Replacing the long-range repulsion in a 12-dot piece of the triangular lattice by a short-range lower bound

The dots, with one orbital each, lie on a triangular grid:

 1   2   3   4   5   6
   7   8       9  10
    11          12

The 19 nearest-neighbour bonds are 1–2–3–4–5–6, 7–8, 9–10, 1–7, 2–7, 2–8, 3–8, 4–9, 5–9, 5–10, 6–10, 7–11, 8–11, 9–12 and 10–12. The Hamiltonian is H = −t Σ hᵢⱼ + U Σ nᵢ↑nᵢ↓ + Σ Vᵢⱼnᵢnⱼ, where hᵢⱼ = Σσ (c†ᵢσ cⱼσ + h.c.) hops along a bond. Here t = 1 and U = 20, so energies are in units of t. The last sum has each pair of dots once. At r spacings apart, Vᵢⱼ is 6/r rounded to 0.01.

E₀ is the lowest energy of this finite extended Hubbard model with three electrons. How much of the repulsion can a short-range model keep, while staying below it as an operator?

Bounds are rounded outwards (lower ones down, upper ones up), and the uniform repulsion W is rounded down. Errors come from the printed numbers.

Up to one-body terms the repulsion is ½Σᵢⱼ Vᵢⱼnᵢnⱼ, with Vᵢᵢ = U. Its rows for inequivalent dots are:
dot 1: 20.00, 6.00, 3.00, 2.00, 1.50, 1.20, 6.00, 3.46, 1.66, 1.31, 3.00, 1.38
dot 2: 6.00, 20.00, 6.00, 3.00, 2.00, 1.50, 6.00, 6.00, 2.27, 1.66, 3.46, 1.73
dot 3: 3.00, 6.00, 20.00, 6.00, 3.00, 2.00, 3.46, 6.00, 3.46, 2.27, 3.00, 2.27
dot 7: 6.00, 6.00, 3.46, 2.27, 1.66, 1.31, 20.00, 6.00, 2.00, 1.50, 6.00, 1.66
dot 8: 3.46, 6.00, 6.00, 3.46, 2.27, 1.66, 6.00, 20.00, 3.00, 2.00, 6.00, 2.27
dot 11: 3.00, 3.46, 3.00, 2.27, 1.73, 1.38, 6.00, 6.00, 2.27, 1.66, 20.00, 2.00

Put xᵢ = nᵢ − ρᵢ, with ρ = (0.3, 0.25, 0.19, 0.19, 0.25, 0.3, 0.33, 0.21, 0.21, 0.33, 0.22, 0.22) rounded from the symmetry-averaged density of H's numerical ground state, so that Σxᵢ = 0; all eigenvalues below are on such neutral vectors. If V − W is positive semidefinite on them, dropping ½x·(V − W)x can only lower the energy. This is Onsager's argument, and it leaves the repulsion W and a one-body potential. The simpler model's ground state, tried in the full H, also gives an upper bound. A uniform on-site W can be as large as V's least eigenvalue, 11.821, whose charge pattern is (0.03, −0.31, 0.55, −0.55, 0.31, −0.03, 0.21, −0.23, 0.23, −0.21, −0.002, 0.002). With W = 11.82, the dropped term's mean in H's numerical ground state is spread over V's eigenvectors as follows.

eigenvalue v | ⟨x²⟩ along it | ½(v − 11.82)⟨x²⟩
11.821 | 0.2197 | 0.0001
12.474 | 0.2456 | 0.080
12.609 | 0.2469 | 0.097
12.732 | 0.2961 | 0.135
12.838 | 0.2983 | 0.152
13.728 | 0.2149 | 0.205
16.257 | 0.1850 | 0.410
18.027 | 0.1744 | 0.541
18.839 | 0.1635 | 0.574
20.568 | 0.1299 | 0.568
32.883 | 0.0662 | 0.697

A small semidefinite program then chooses, for each of three ranges, a W that is positive semidefinite on neutral vectors and makes that mean nearly least, and V − W ⪰ 0 is checked exactly after rounding. The table has one entry of each symmetry class where some W isn't 0.

dot or pair | V | W on-site | W up to one bond | W up to two bonds
1 | 20.00 | 13.73 | 16.69 | 18.78
2 | 20.00 | 11.84 | 15.55 | 17.96
3 | 20.00 | 11.72 | 15.47 | 16.87
7 | 20.00 | 12.01 | 15.78 | 18.40
8 | 20.00 | 12.04 | 15.31 | 16.97
11 | 20.00 | 13.70 | 16.74 | 17.99
1–2 | 6.00 | 0 | 2.29 | 4.48
1–7 | 6.00 | 0 | 2.31 | 4.66
2–3 | 6.00 | 0 | 2.12 | 3.50
2–7 | 6.00 | 0 | 1.88 | 4.29
2–8 | 6.00 | 0 | 1.71 | 3.70
3–4 | 6.00 | 0 | 2.17 | 2.91
3–8 | 6.00 | 0 | 1.86 | 3.11
7–8 | 6.00 | 0 | 2.01 | 3.95
7–11 | 6.00 | 0 | 2.52 | 4.34
8–11 | 6.00 | 0 | 2.31 | 3.73
1–3 | 3.00 | 0 | 0 | 1.02
1–8 | 3.46 | 0 | 0 | 1.78
1–11 | 3.00 | 0 | 0 | 1.62
2–4 | 3.00 | 0 | 0 | 0.47
2–11 | 3.46 | 0 | 0 | 1.73
3–7 | 3.46 | 0 | 0 | 1.25
3–9 | 3.46 | 0 | 0 | 0.54
3–11 | 3.00 | 0 | 0 | 0.73

Each interacting model's energy is certified by Cholesky factorization in every spin sector, in about 0.04 s. The best determinant found gives 0.543, which is 0.798 above the last row's upper bound. Errors are measured from that bound, as shares of this correlation energy.

W | largest eigenvalue of V − W | dropped term's mean in H's state | Σ⟨nᵢ↑nᵢ↓⟩ in the simpler model | E₀ ≥ | E₀ ≤ | lower bound's error
none (Hartree) | 32.88 | 16.702 | 0.18 | −18.290 | 3.046 | 2260%
uniform on-site | 21.06 | 3.459 | 0.02 | −4.042 | 0.121 | 475%
on-site | 20.41 | 2.667 | 0.02 | −3.206 | 0.095 | 370%
up to one bond | 10.42 | 0.651 | 0.01 | −0.937 | −0.223 | 85%
up to two bonds | 0.98 | 0.175 | 0.01 | −0.434 | −0.252 | 22%
all of V | 0.00 | 0.000 | 0.01 | −0.256 | −0.255 | –

Cutting V off in the fluctuations x, while keeping the one-body potential, isn't safe. Taking U alone or U and the bonds' Vᵢⱼ as W leaves least eigenvalues of −8.18 and −8.22 in V − W, and gives energies of about 5.087 and 0.067, both above E₀.